Gap of a frustration-free condensate with 3 modes

N bosons with annihilators a, b, c have the Hamiltonian H/N, where H = B₁†B₁ + 2B₂†B₂ + 2B₃†B₃ and
B₁ = a² − bc
B₂ = a² − c²
B₃ = b² − bc
Bound the least nonzero level Δ as N → ∞.

All bounds are rounded outwards (lower ones down, upper ones up). The percentage width comes from the printed bounds.

H is a sum of positive terms hᵢⱼ, one for each pair of particles. On monomials in the creation operators it acts by differentiation, and is an integer matrix. Two particles: H = [[6,0,−1,−4], [0,4,−2,0], [−2,−4,3,0], [−4,0,0,4]] on a²,b²,bc,c²; and H = 0 on any other pair. So a pair term has norm at most 9.382.

Upper bounds. A condensate φ on which every B vanishes has zero energy. Move one boson to an eigenvector of the weighted sum of ∇B∇Bᵀ/|φ|². That state is an eigenstate of H/N up to an error of order 1/√N, so each nonzero eigenvalue x is at least Δ. For example, by amplitudes a:b:c,
1:1:1 has [[12,−2,−10], [−2,3,−1], [−10,−1,11]]/3, x(3x² − 26x + 32) = 0, so Δ ≤ (13 − √73)/3 ≤ 1.4854.

Lower bounds. H² sums products of pair terms that coincide (≥ 0), share one particle (T) or are disjoint (R ≥ 0). If T + tR ≥ κH for n particles and some fixed t, averaging over the n-subsets of N particles gives T + tR(n − 3)/(N − 3) ≥ κH(N − 2)/(n − 2). For large N the left side is at most H², so Δ ≥ κ/(n − 2). For n = 3, κ is the least generalized eigenvalue away from the zero mode. On the classes of connected states on which H acts:
a³,ab²,abc,ac²: H = [[18,0,−1,−4], [0,4,−2,0], [−6,−4,3,0], [−12,0,0,4]], T = [[216,0,−12,−48], [0,0,0,0], [−72,0,4,16], [−144,0,8,32]], κ²(κ − 12) = 0, κ = 0
a²b,a²c,b³,b²c,bc²,c³: H = [[6,0,0,−2,−4,0], [0,6,0,0,−2,−12], [0,0,12,−4,0,0], [−2,0,−12,10,−4,0], [−4,−2,0,−4,10,0], [0,−4,0,0,0,12]], T = [[2,8,12,2,−16,0], [8,34,0,4,−14,−96], [4,0,120,−60,16,0], [2,4,−180,106,−52,0], [−16,−14,48,−52,66,0], [0,−32,0,0,0,96]], (κ − 8)(κ⁴ − 17κ³ + 50κ² + 84κ − 96) = 0, κ = −1.710
That proves nothing.
For n = 4, t = 1, κ is the least generalized eigenvalue away from the zero mode. On the classes of connected states on which H acts:
the 9 states connected to a⁴: κ = 0.9976
a³b,a³c,ab³,ab²c,abc²,ac³: H = [[18,0,0,−2,−4,0], [0,18,0,0,−2,−12], [0,0,12,−4,0,0], [−6,0,−12,10,−4,0], [−12,−6,0,−4,10,0], [0,−12,0,0,0,12]], T + R = [[222,24,12,−22,−64,0], [24,318,0,4,−38,−240], [12,0,120,−60,16,0], [−66,12,−180,114,−36,0], [−192,−114,48,−36,106,48], [0,−240,0,0,16,192]], κ⁵ − 49κ⁴ + 858κ³ − 6360κ² + 17792κ − 13312 = 0, κ = 1.157
So Δ ≥ 0.498.

Lower bounds on Δ as n grows. Knabe's version uses only the n-particle gap ε and the pair term's norm, and the other columns are κ/(n − 2):
n | largest matrix | gap ε of H ≥ | Knabe (ε − 9.382)/(n − 2) | t = 0 | t = 1 | t = 100 | seconds
3 | 6 | 1.562 | none | fails (≈ −1.7) | fails (≈ −1.7) | fails (≈ −1.7) | 0.01
4 | 9 | 2.797 | none | fails (≈ −0.20) | 0.498 | 0.578 | 0.02
5 | 12 | 4.051 | none | 0.420 | 0.734 | 1.386 | 0.02
7 | 20 | 6.805 | none | 0.602 | 0.928 | 1.465 | 0.03
10 | 36 | 11.2 | 0.227 | 0.662 | 1.07 | 1.4781 | 0.04
15 | 72 | 18.69 | 0.716 | 0.698 | 1.20 | 1.4813 | 0.05
25 | 182 | 33.64 | 1.05 | 0.723 | 1.31 | 1.4832 | 0.2

So 1.4832 ≤ Δ ≤ 1.4854, a width of 0.15% of the upper bound. A worst state (uncertified) at n = 25, t = 100 has mean composition 33:34:33%, against 33:33:33% (100% in all before rounding) for the best condensate above.